Bounds on the spin states of ions of spin 1/2 and 1 bridged by a radical ligand

The cluster has four orbitals and four electrons, with model parameters in eV:
- ion A: orbital d₁ at ε = −3.5; U = 5
- ligand L: orbital π at ε = −0.5; U = 3
- ion B: orbitals d₁ and d₂ at ε = −6.9; U = 5, J = 0.8
Each atom has Σ εᵢnᵢ + U Σ nᵢ↑nᵢ↓, plus Kanamori's (U − 5J/2)nᵢnⱼ − 2J Sᵢ·Sⱼ + J(c†ᵢ↑c†ᵢ↓cⱼ↓cⱼ↑ + h.c.) for each pair of its orbitals. The hopping −t Σσ (c†ᵢσ cⱼσ + h.c.) has t = 0.3 for A(d₁)–L(π), B(d₁)–L(π) and A(d₁)–B(d₁).

E(S) is this finite model's lowest energy with total spin S, measured from −15.2 eV, the rounded minimum without hopping. Which spin is lowest, and how much of the Hilbert space does a proof need?

Bounds are rounded outwards (lower ones down, upper ones up, after a tiny safety margin that can shift even round values). Unless stated otherwise, differences and percentages come from the printed numbers.

Write n(s) for an atom with n electrons and spin s. The atomic multiplets used below are
- A: 0(0) at 0; 1(1/2) at −3.5; 2(0) at −2
- L: 0(0) at 0; 1(1/2) at −0.5; 2(0) at 2
- B: 1(1/2) at −6.9; 2(1) at −11.2; 2(0) at −9.6; 3(1/2) at −9.7

Sort the states of spin S into classes by the multiplet on each atom. If a state's parts have lengths xₖ, then ⟨H⟩ ≥ Σ fₖxₖ² − 2Σ τₖₗxₖxₗ, where fₖ is class k's atomic energy and τₖₗ, for l < k, is the norm of the hopping between two classes. So this comparison matrix's lowest eigenvalue bounds E(S) from below. H also conserves the parity of the electron count in each of {A(d₁), L(π), B(d₁)} and B(d₂), so each parity sector can have its own matrix, and E(S) is at least the least of their bounds. Numerically a lowest state lies in (odd, odd) for S = 0, 1 and 2. There the matrix has eight classes for S = 0, eight classes for S = 1 and one class for S = 2.

class | A L B | f | τ to earlier rows, S = 0 | τ to earlier rows, S = 1 | τ to earlier rows, S = 2 | x² at the bound, S = 1 | true weight
1 | 1(1/2) 1(1/2) 2(1) | 0 | – | – | – | 0.895 | 0.927
2 | 1(1/2) 1(1/2) 2(0) | 1.6 | – | – | no such state | 0.002 | 0.0004
3 | 1(1/2) 0(0) 3(1/2) | 2 | 0.367 to 1, 0.212 to 2 | 0.367 to 1, 0.212 to 2 | no such state | 0.038 | 0.026
4 | 2(0) 0(0) 2(1) | 2 | no such state | 0.424 to 1, 0.300 to 3 | no such state | 0.045 | 0.041
5 | 2(0) 0(0) 2(0) | 3.6 | 0.424 to 2, 0.300 to 3 | no such state | no such state | – | –
6 | 0(0) 1(1/2) 3(1/2) | 5 | 0.367 to 1, 0.212 to 2, 0.300 to 3 | 0.367 to 1, 0.212 to 2, 0.300 to 3 | no such state | 0.007 | 0.001
7 | 2(0) 1(1/2) 1(1/2) | 5.8 | 0.367 to 1, 0.212 to 2, 0.300 to 5 | 0.367 to 1, 0.212 to 2, 0.300 to 4 | no such state | 0.005 | 0.00005
8 | 0(0) 2(0) 2(1) | 6 | no such state | 0.424 to 1, 0.300 to 6 | no such state | 0.005 | 0.004
9 | 1(1/2) 2(0) 1(1/2) | 6.8 | 0.367 to 1, 0.212 to 2, 0.300 to 7 | 0.367 to 1, 0.212 to 2, 0.300 to 7, 0.300 to 8 | no such state | 0.003 | 0.001
10 | 0(0) 2(0) 2(0) | 7.6 | 0.424 to 2, 0.300 to 6, 0.300 to 9 | no such state | no such state | – | –

With their entries unrounded, the matrices' lowest eigenvalues are at least −0.149, −0.284 and −0.001. Next, keep all states below a cut in f. Alone they give an upper bound. Keeping their coupling to the rest, whose own block is replaced by floors from its comparison matrix, gives a lower bound. For S = 1 the cuts keep 2, 7, 12 and 15 of 15 states. The last row is a verified diagonalization, and the others took 0.1 s in all.

method | E(0) | E(1) | E(2)
classes by charge alone | ≥ −0.290 | ≥ −0.326 | ≥ −0.001
classes by multiplet | ≥ −0.154 | ≥ −0.287 | ≥ −0.001
classes by multiplet and parity | ≥ −0.149 | ≥ −0.284 | ≥ −0.001
cut at 1 eV | [−0.149, 0.001] | [−0.284, 0.001] | [−0.001, 0.001]
cut at 3 eV | [−0.130, −0.066] | [−0.182, −0.136] | [−0.001, 0.001]
cut at 6 eV | [−0.130, −0.107] | [−0.180, −0.140] | [−0.001, 0.001]
cut at 10 eV | [−0.130, −0.129] | [−0.177, −0.176] | [−0.001, 0.001]
all states | [−0.1292, −0.1291] | [−0.1766, −0.1765] | [−0.0001, 0.0001]

For S = 1 the multiplet bound in the sector shown misses the last row's upper end by 0.1075 eV, or 61% of |E(1)|, which measures the gain from hopping. Making the true state's couplings between classes all negative accounts for 9% of the unrounded slack; that part is interference around loops of classes. The ground state is a triplet, and the singlet is 47.3 to 47.5 meV higher. Given its upper bound, the rows down to classes by multiplet already exclude the other spins shown.

With every hopping scaled, the bound by multiplet and parity and a numerical eigenvector give these brackets.

factor | E(0) | E(1) | E(2) | width/|E(1)|
0.25 | [−0.00877, −0.00849] | [−0.0168, −0.0108] | [−0.00001, 0.00001] | 56%
0.5 | [−0.0358, −0.0334] | [−0.070, −0.043] | [−0.00001, 0.00001] | 63%
1.5 | [−0.347, −0.279] | [−0.627, −0.388] | [−0.00001, 0.00001] | 62%
2 | [−0.634, −0.476] | [−1.061, −0.662] | [−0.00001, 0.00001] | 60%